Testing a local energy checked on a grid for a quartic-plus-octic potential in three dimensions

(a) A particle in three dimensions has H = −∇² + V with V = r⁸/4 + 4r⁴ (ħ²/2m = 1). E₀ is its lowest energy. The ground state has no node, so work among radial states. Here ∇²ψ = ψ″ + 2ψ′/r, with weight r². Let C be the least value of Hξ/ξ at r = 1, 2 and 3, where ξ > 0 has −ξ′/ξ = 3r³/2. Prove or refute the claim E₀ ≥ C.
(b) As in (a), with V = 4r⁸ + 4r⁴ and −ξ′/ξ = 2r⁴ − r/2.

Bounds are rounded outwards (lower ones down, upper ones up). Gaps and percentages come from the rounded numbers as printed.

(a) The local energy is r⁸/4 + 4r⁴ + 15r²/2 − 9r⁶/4, with the values
  r = 1: 1/4 − 9/4 + 4 + 15/2 = 19/2
  r = 2: 64 − 144 + 64 + 30 = 14
  r = 3: 6561/4 − 6561/4 + 324 + 135/2 = 783/2
so C = 19/2 = 9.5. But as r → 0 it tends to 0, which is lower, so Barta's inequality with ξ does not give C.

The state ψ = e^(−ar²/2) has ⟨rⁿ⁺²⟩/⟨rⁿ⟩ = (n + 3)/(2a), and kinetic energy 3a/2. So ⟨H⟩ = 3a/2 + 945/(64a⁴) + 15/a², which has a minimum near a = 2.91, and a = 3 gives E₀ ≤ 9/2 + 35/192 + 5/3 = 1219/192 < 6.35. That is less than C, so the claim is false.

A valid lower bound. For real W(r), integrating ‖ψ′ + Wψ‖² by parts gives H = A†A + U, with A = d/dr + W and U = V + div W − W², where div W = W′ + 2W/r (it is enough to treat ψ that vanish near r = 0). As A†A ≥ 0, E₀ ≥ inf U, and a number lies under U if the difference can be written with no negative term. With W = ar, U = r⁸/4 + 4r⁴ − a²r² + 3a, and inf U is largest near a = 2.33. For W = 2r,
  div W = 6 and W² = 4r²
  U = r⁸/4 + 4r⁴ − 4r² + 6
  U − 5 = r⁸/4 + 4r⁴ − 4r² + 1 = 4(r² − 1/2)² + r⁸/4 ≥ 0
so E₀ ≥ 5.

So 5.00 ≤ E₀ ≤ 6.35, a gap of 22% of the zero-point energy. Numerically (uncertified) E₀ ≈ 6.215. On the same scale the lower bound misses it by 20%, and the upper by 2.2%. C = 9.5 lies above the numerical E₀ by 53% of that scale.

(b) The local energy is 4r⁸ + 4r⁴ + (12r³ − 3/2) − (4r⁸ − 2r⁵ + r²/4) = 2r⁵ + 4r⁴ + 12r³ − r²/4 − 3/2, with the values
  r = 1: 2 + 4 + 12 − 1/4 − 3/2 = 65/4
  r = 2: 64 + 64 + 96 − 1 − 3/2 = 443/2
  r = 3: 486 + 324 + 324 − 9/4 − 3/2 = 4521/4
so C = 65/4 = 16.25. But as r → 0 it tends to −3/2, which is lower, so Barta's inequality with ξ does not give C.

The state ψ = e^(−ar²/2) has ⟨rⁿ⁺²⟩/⟨rⁿ⟩ = (n + 3)/(2a), and kinetic energy 3a/2. So ⟨H⟩ = 3a/2 + 945/(4a⁴) + 15/a², which has a minimum near a = 3.93, and a = 4 gives E₀ ≤ 6 + 945/1024 + 15/16 = 8049/1024 < 7.87. That is less than C, so the claim is false.

A valid lower bound. With W = ar, U = 4r⁸ + 4r⁴ − a²r² + 3a, and inf U is largest near a = 2.69. For W = 3r,
  div W = 9 and W² = 9r²
  U = 4r⁸ + 4r⁴ − 9r² + 9
  U − 27/5 = 4r⁸ + 4r⁴ − 9r² + 18/5 = r²(r² − 1/2)²(4r² + 4) + 7(r² − 5/7)² + 1/35 ≥ 0
so E₀ ≥ 27/5 = 5.4.

So 5.40 ≤ E₀ ≤ 7.87, a gap of 33% of the zero-point energy. Numerically (uncertified) E₀ ≈ 7.473. On the same scale the lower bound misses it by 28%, and the upper by 5.3%. C = 16.25 lies above the numerical E₀ by 117% of that scale.